A two-dimensional exciton moving across a magnetic field

An electron and a hole with mass ratio m_h/m_e = 4 have pseudomomentum K = 4 across a field B = 2, which puts their guiding centres K/B = 2 apart. In units with reduced mass and Coulomb coupling 1, their relative motion has H = ½(p + A)² + 0.32(x − 2)² + 0.32y² − 1/r, with A = (−0.6y, 0.6x). Enclose E, the lowest level, in the 2D continuum.

Bounds, including intermediate ones, are rounded outwards (lower ones down, upper ones up), and each ε up to which W ≥ 0 is proved is rounded down. Gaps and percentages come from the printed numbers.

Expanded, H = H₀ − 1/r with H₀ = ½p² + ½r² − 1.28x + 0.6L_z + 1.28. Its normal modes have Ω⁴ − 2.72Ω² + 0.4096 = 0, or Ω = 0.4 and 1.6. So its spectrum starts at E₀ = 1.

By the diamagnetic inequality, 0.48(p + A)² − 1/r ≥ −2/0.96. The rest of H is at least 0.161, so E ≥ −1.923. Giving 0.225p² to the attraction puts its level n = 1/2 at −2/0.45. Then H₀ − 0.225p² has Ω⁴ − 1.82Ω² + 0.0361 = 0, or Ω = 0.1416 and 1.342; and a classical minimum of −1.091, so it's at least −0.350. Together, E ≥ −4.795. From above, the trial function e^(−λr) with n, m = 1/2, 0 has ⟨H⟩ = 0.5λ² − 2λ + 1.28 + 0.75/λ², and λ = 2.2 gives E ≤ −0.545.

To prove E ≥ ε, show that H − ε has no negative eigenvalue. For a share t of the kinetic energy, write H − ε = [t(p² + λ²)/2 − 1/r] + W. The bracket is diagonal in the Sturmians, which are Coulomb functions with the common exponent λ and ⟨1/r⟩ = 1. Its entries are tλn − 1, with n = radial nodes + |m| + ½, so only the first few are negative. If W ≥ 0, then W ≥ WP(PWP)⁻¹PW for any projector P (Aronszajn), and with P on a few Sturmians that leaves a finite matrix. For one function φ, with w = ⟨s, Wφ⟩ on each Sturmian s, the determinant changes sign, so that one negative eigenvalue is lifted, if ⟨φ, Wφ⟩ + Σw²/(tλn − 1) < 0. Sturmians left out of a table have w = 0.

Take t = 0.36, λ = 2.5 and ε = −0.96. Then H₀ − 0.18p² has Ω⁴ − 2Ω² + 0.0784 = 0, or Ω = 0.2 and 1.4; and a classical minimum of −0.59246, so it's at least 0.20754. That is at least ε + tλ²/2 = 0.165, so W ≥ 0. For the single Sturmian φ with n, m = 1/2, 0, which L_z annihilates,
  Wφ = [0.8/r − 0.885 + ½r² − 1.28x]φ.
The table has each operator's element between s and φ at λ = 1. By scaling, w is their sum with the weights −0.885/2.5 = −0.354, 0.5/2.5³ = 0.032 and −1.28/2.5² = −0.2048, plus 0.8 for s = φ.
s (n, m) | overlap | r² | x | w | tλn − 1 | w²/(tλn − 1)
1/2, 0 | 1/2 | 3/4 | 0 | 0.6470 | −0.55 | −0.7611
3/2, 0 | −1/2 | −9/4 | 0 | 0.1050 | 0.35 | 0.03150
3/2, 1 | 0 | 0 | 3√2/8 | −0.1086 | 0.35 | 0.03370
3/2, −1 | 0 | 0 | 3√2/8 | −0.1086 | 0.35 | 0.03370
5/2, 0 | 0 | 9/4 | 0 | 0.07200 | 1.25 | 0.0041
5/2, 1 | 0 | 0 | −√6/8 | 0.06271 | 1.25 | 0.0031
5/2, −1 | 0 | 0 | −√6/8 | 0.06271 | 1.25 | 0.0031
7/2, 0 | 0 | −3/4 | 0 | −0.02400 | 2.15 | 2.7e-4
The last column and ⟨φ, Wφ⟩ = 0.6470 add up to −0.0046 < 0. That lifts the bracket's only negative entry, so E ≥ −0.96.

A mixture φ = Σ c·s does better, at t = 0.27, λ = 3 and ε = −0.75. Then H₀ − 0.135p² has Ω⁴ − 2.18Ω² + 0.1369 = 0, or Ω = 0.25440 and 1.4544; and a classical minimum of −0.33626, so it's at least 0.51814. That covers ε + tλ²/2 = 0.465. With ⟨X⟩ for ⟨s, Xφ⟩ at λ = 3,
  w = ⟨s, Wφ⟩ = 2.19·n·c − 2.47⟨1⟩ + 0.5⟨r²⟩ − 1.28⟨x⟩ + 0.6⟨L_z⟩.
s (n, m) | c | ⟨1⟩ | ⟨r²⟩ | ⟨x⟩ | ⟨L_z⟩ | w | tλn − 1 | w²/(tλn − 1)
1/2, 0 | 20 | 3.8333 | 0.80556 | 0.11785 | 0 | 12.684 | −0.595 | −270.39
3/2, 0 | −3 | −4.8333 | −2.7500 | −0.35355 | 0 | 1.1608 | 0.215 | 6.2672
3/2, 1 | 1 | 0.500000 | 0.277778 | 1.70884 | 0.500000 | 0.30157 | 0.215 | 0.423
3/2, −1 | 1 | 0.500000 | 0.277778 | 1.70884 | −0.500000 | −0.29843 | 0.215 | 0.414
5/2, 0 | 0 | 1.0000 | 3.4167 | 0.35355 | 0 | −1.2142 | 1.025 | 1.44
5/2, 1 | 0 | −0.28868 | −0.48113 | −1.3948 | −0.28868 | 2.0846 | 1.025 | 4.2396
5/2, −1 | 0 | −0.28868 | −0.48113 | −1.3948 | 0.28868 | 2.4310 | 1.025 | 5.7656
5/2, 2 | 0 | 0 | 0 | 0.24056 | 0 | −0.30792 | 1.025 | 0.0925
5/2, −2 | 0 | 0 | 0 | 0.24056 | 0 | −0.30792 | 1.025 | 0.0925
7/2, 0 | 0 | 0 | −1.80556 | −0.117851 | 0 | −0.75193 | 1.835 | 0.308
7/2, 1 | 0 | 0 | 0.34021 | 0.28868 | 0 | −0.19941 | 1.835 | 0.0217
7/2, −1 | 0 | 0 | 0.34021 | 0.28868 | 0 | −0.19941 | 1.835 | 0.0217
7/2, 2 | 0 | 0 | 0 | −0.10758 | 0 | 0.13770 | 1.835 | 0.0103
7/2, −2 | 0 | 0 | 0 | −0.10758 | 0 | 0.13770 | 1.835 | 0.0103
9/2, 0 | 0 | 0 | 0.33333 | 0 | 0 | 0.16667 | 2.645 | 0.0105
9/2, 1 | 0 | 0 | −0.087841 | 0 | 0 | −0.043921 | 2.645 | 7.29e-4
9/2, −1 | 0 | 0 | −0.087841 | 0 | 0 | −0.043921 | 2.645 | 7.29e-4
Here Σ cw = 250.2 and the last column sums to −251.3. Their total is negative, so E ≥ −0.75.

Now P takes all Sturmians with n ≤ N. The upper bound is Rayleigh–Ritz's in the same shells, with its own λ, and both are checked in interval arithmetic.
N | functions | λ | t | lower | upper | gap/binding | seconds, given λ
1/2 | 1 | 2.4 | 0.37 | −0.95 | −0.54 | 0.25 | 0.03
3/2 | 4 | 2 | 0.38 | −0.686 | −0.637 | 0.030 | 0.04
5/2 | 9 | 2.5 | 0.32 | −0.6536 | −0.6453 | 0.0050 | 0.03
9/2 | 25 | 3 | 0.26 | −0.64813 | −0.64771 | 2.5e-4 | 0.03
13/2 | 49 | 3 | 0.26 | −0.647855 | −0.6478317 | 1.4e-5 | 0.04
19/2 | 100 | 4 | 0.17 | −0.64783893 | −0.64783842 | 3.1e-7 | 0.07
The binding energy obeys 1.64783842 ≤ E₀ − E ≤ 1.64783893, and relative gaps use its lower end. The earlier lower bounds fall short of the best upper one by 77% (diamagnetic inequality), 252% (shared kinetic energy), 19% (one-function projection) and 6.2% (mixture).

Perturbation theory from −2 adds 1.4675 at first order, and −0.03882 (|m| = 0) and −0.1344 (|m| = 1) at second order. Its total, −0.7057, is below the best lower bound by 3.5% of the binding energy.

Keeping only the lowest angular momenta, at N = 13/2 and the same λ, with t searched afresh:
max abs(m) | its weight in ψ at N = 19/2 (uncertified) | lower | upper
0 | 0.9592 | −0.87 | −0.556
1 | 0.0381 | −0.6569 | −0.6417
2 | 0.0024 | −0.64842 | −0.64715
3 | 2.6e-4 | −0.647903 | −0.64773
4 | 3.4e-5 | −0.647858 | −0.647818

At N = 13/2 and λ = 3, a small t leaves more Sturmians with tλn < 1, and a large t makes W ≥ 0 fail sooner:
t | 1/(tλ) | W ≥ 0 is proved up to ε = | lower
0.03 | 11.1 | 0.827 | none found
0.07 | 4.76 | 0.592 | −0.64805
0.1 | 3.33 | 0.413 | −0.647931
0.26 | 1.28 | −0.626 | −0.647855
0.44 | 0.758 | −2.246 | −2.25

The best Ritz function's moments (uncertified), with the first trial's in brackets, are ⟨1/r⟩ ≈ 3.98 (4.40), ⟨x²⟩ ≈ 0.228 (0.155), ⟨y²⟩ ≈ 0.162 (0.155), ⟨x⟩ ≈ 0.164 (0) and ⟨L_z⟩ ≈ −0.0218 (0).

Varying K/B, which leaves E₀ the same:
K/B | binding at least | at most
0.2 | 2.8242 | 2.8243
1.2 | 2.4058 | 2.4060
2 | 1.6478 | 1.6479
2.6 | 0.8510 | 0.8512

The lowest level of H + gx is concave in g, and its slope is the mean ⟨x⟩. So the chords between lower bounds at ±g and E ≤ −0.64783842 enclose that mean.
g | lower at g | lower at −g | mean ≥ | ≤
0.4 | −0.59671105 | −0.73965200 | 0.12 | 0.23
0.04 | −0.64144323 | −0.65458694 | 0.1598 | 0.1688
0.004 | −0.64718394 | −0.64849744 | 0.1636 | 0.1648
The exciton's velocity is dE/dK = 0.32·(2 − ⟨x⟩), so 0.58726 ≤ dE/dK ≤ 0.58765, against 0.64 without the field.